Sum-rule bounds on the polarizability of SH₂Cl⁺

SH₂Cl⁺ has the mirror plane yz, with z pointing from S to Cl and the SH₂ bisector tilted by ω from −z towards +y. It has S–H = 1.37 Å, S–Cl = 2.03 Å, ∠HSH = 94° and ω = 76°. Ĥ is the Coulomb Hamiltonian of 8 electrons (26 more are frozen) in 8 orbitals: 11a′² 12a′² 4a″² 13a′² of Hartree–Fock (RHF) in aug-cc-pVDZ, and the 4 virtual combinations spanning their coupled response to an electric field along y. Its rounded integrals define a finite-basis problem, not the continuum one. Energies are in Eh, with totals counted from E(RHF) = −857.872 Eh. The Fock levels are 11a′ −0.871 (49% on S), 12a′ −0.800 (57% on S), 4a″ −0.716 (93% on Cl), 13a′ −0.696 (76% on Cl), v₁ −0.032, v₂ 0.074, v₃ 0.154 and v₄ 0.194. Percentages are uncertified weights of orbitals on sets of like atoms and, below, of vectors in excitations i → a of the RHF determinant (only the largest are listed).

ψ is the lowest of 924 ¹A′ states (in Cs). An excited state n, at ω above it, has strength s = |⟨n|Y|ψ⟩|², where Y sums the electrons' coordinates. Bound α_yy = 2Σs/ω in atomic units, from the sums m_k = Σsωᵏ, which are expectation values in ψ, and a sharp floor under ω. Bounds are rounded outwards. Widths are taken from the printed bounds; other table entries, intermediate steps and diagnostics use unrounded values.

Y takes ψ into 923 excited ¹A′ states, as 27% 13a′ → v₃, 24% 11a′ → v₁ and 17% 4a″ → v₄. The lowest (94% 13a′ → v₁) has ω ≥ Δ = 0.429. Both ψ and Δ come from an untimed diagonalization, and are then verified. The sums are m₀ = 6.87195, m₁ = 4.59170, m₂ = 3.11064 and m₃ = 2.13581. Putting every ω at Δ gives Unsöld's α_yy ≤ 2m₀/Δ = 13.744/0.429 ≈ 32.1. The mean is a₁ = m₁/m₀ = 0.66818, so by convexity α_yy ≥ 13.744/0.66818 ≈ 20.56. With the variance b₁² = m₂/m₀ − a₁² ≈ 0.00619, the worst case is a 2×2 matrix with elements a₁, b₁ and a* that has one level at Δ. That needs a* = 0.429 + 0.00619/(0.66818 − 0.429) ≈ 0.4549, so α_yy ≤ 13.744/(0.66818 − 0.00619/0.4549) ≈ 21.00. From m₃ the true element is a₂ ≈ 0.6792, and 13.744/(0.66818 − 0.00619/0.6792) ≈ 20.853 is a lower bound again. In general the sums through m_2k fix k Lanczos steps, and α_yy = 2m₀/(a₁ − b₁²/(a₂ − b₂²/…)). As the derivatives of 1/ω alternate in sign, this is too low when cut off after a_k (Gauss), and too high when closed by the a* that puts a pole at Δ (Radau):
k | a_k | b_k | a* | α_yy ≥ | ≤ | width/middle
1 | 0.6682 | 0.07870 | 0.4549 | 20.56 | 21.00 | 2.1%
2 | 0.6792 | 0.3123 | 0.8638 | 20.853 | 20.912 | 0.28%
3 | 1.642 | 0.5678 | 0.8431 | 20.8814 | 20.8910 | 0.046%
4 | 1.490 | 0.5055 | 0.8237 | 20.8860 | 20.8876 | 0.0077%

The 4 steps take 5 ms. At k = 2, Gauss puts the rounded strengths 3.677 at 0.595 and 3.195 at 0.753, and Radau 0.458 at 0.429, 6.332 at 0.680 and 0.082 at 1.102. The uncertified spectrum's main lines are 0.546 at 0.516 (55% 13a′ → v₂), 2.04 at 0.682 (32% 4a″ → v₄) and 2.10 at 0.718 (37% 11a′ → v₂). Radau's pole at Δ gives 10% of its bound, but the real level only 2.4% of α_yy. The upper side has 42% of the unrounded slack. The oscillator strengths sum to 2m₁ = 9.18, against 8 active electrons, and Kirkwood's continuum formula 4m₀²/8 = 23.61 is no lower bound here: it exceeds the upper one.

For comparison, coupled Hartree–Fock with all electrons and all of aug-cc-pVDZ gives α_yy = 24.8 (uncertified). At a frequency ν < 0.429, 2/ω becomes 1/(ω − ν) + 1/(ω + ν). At k = 4, the ν² coefficient of α_yy lies in [50.92, 51.04], and α_yy(ν) in:
ν | k = 1 | k = 2 | k = 4
0.13 | [21.37, 21.97] | [21.73, 21.84] | [21.7873, 21.7915]
0.26 | [24.2, 25.8] | [24.92, 25.36] | [25.101, 25.139]
0.39 | [31.1, 44.2] | [33.2, 40.3] | [34.5, 36.3]

Changing S–Cl from 2.03 Å, with new orbitals:
S–Cl | Δ | m₀ | a₁ | b₁ | α_yy at k = 1 | at k = 4
2.40 Å | 0.451 | 6.921 | 0.6366 | 0.0814 | [21.74, 22.22] | [22.1168, 22.1180]
2.70 Å | 0.418 | 6.759 | 0.6028 | 0.0972 | [22.42, 23.21] | [23.0524, 23.0552]
3.20 Å | 0.270 | 6.342 | 0.5671 | 0.130 | [22.3, 24.7] | [24.077, 24.097]

So α_yy rises at each step from 2.03 Å to 3.20 Å.